Squares of differential operators for a position-dependent mass

On the line, with p = −i d/dx, let H = 6px²p + p² + 2x⁴ − 6x². Enclose E₀, the infimum of ⟨H⟩.

Bounds are rounded outwards (lower ones down, upper ones up). Gaps and percentages come from the rounded numbers as printed.

H is real, so take ψ real. Products are reduced by parts: ∫fψψ′ = −½∫f′ψ².

The squares
  2‖x²ψ − (25/16)ψ‖² = ⟨2x⁴ − (25/4)x² + 625/128⟩
  6‖xψ′‖² = ⟨6px²p⟩
  ‖ψ′ + (1/2)xψ‖² = ⟨p² + (1/4)x² − 1/2⟩
add up to ⟨H + 561/128⟩, so E₀ ≥ −561/128 > −4.39.

Mixing xψ′ into the squares does better:
  2‖x²ψ + (17/10)xψ′ + (1/2)ψ‖² = ⟨(289/50)px²p + 2x⁴ − (41/5)x² − 6/5⟩
  (11/50)‖xψ′ + (5/11)ψ‖² = ⟨(11/50)px²p − 3/55⟩
  ‖ψ′ + (7/5)xψ‖² = ⟨p² + (49/25)x² − 7/5⟩
  (6/25)‖xψ‖² = ⟨(6/25)x²⟩
These add up to ⟨H − 146/55⟩, so E₀ ≥ 146/55 > 2.65.

The state e^(−x²/2) has ⟨px²p⟩ = 3/4, ⟨p²⟩ = 1/2, ⟨x⁴⟩ = 3/4 and ⟨x²⟩ = 1/2, so E₀ ≤ 9/2 + 1/2 + 3/2 − 3 = 7/2 = 3.5.

So 2.65 ≤ E₀ ≤ 3.50, a gap of 18% of the height above the least value of H's Weyl symbol (4.65). Numerically (uncertified) E₀ ≈ 3.153. On the same scale the lower bounds −4.39 and 2.65 miss it by 162% and 11%, and the upper by 7.5%.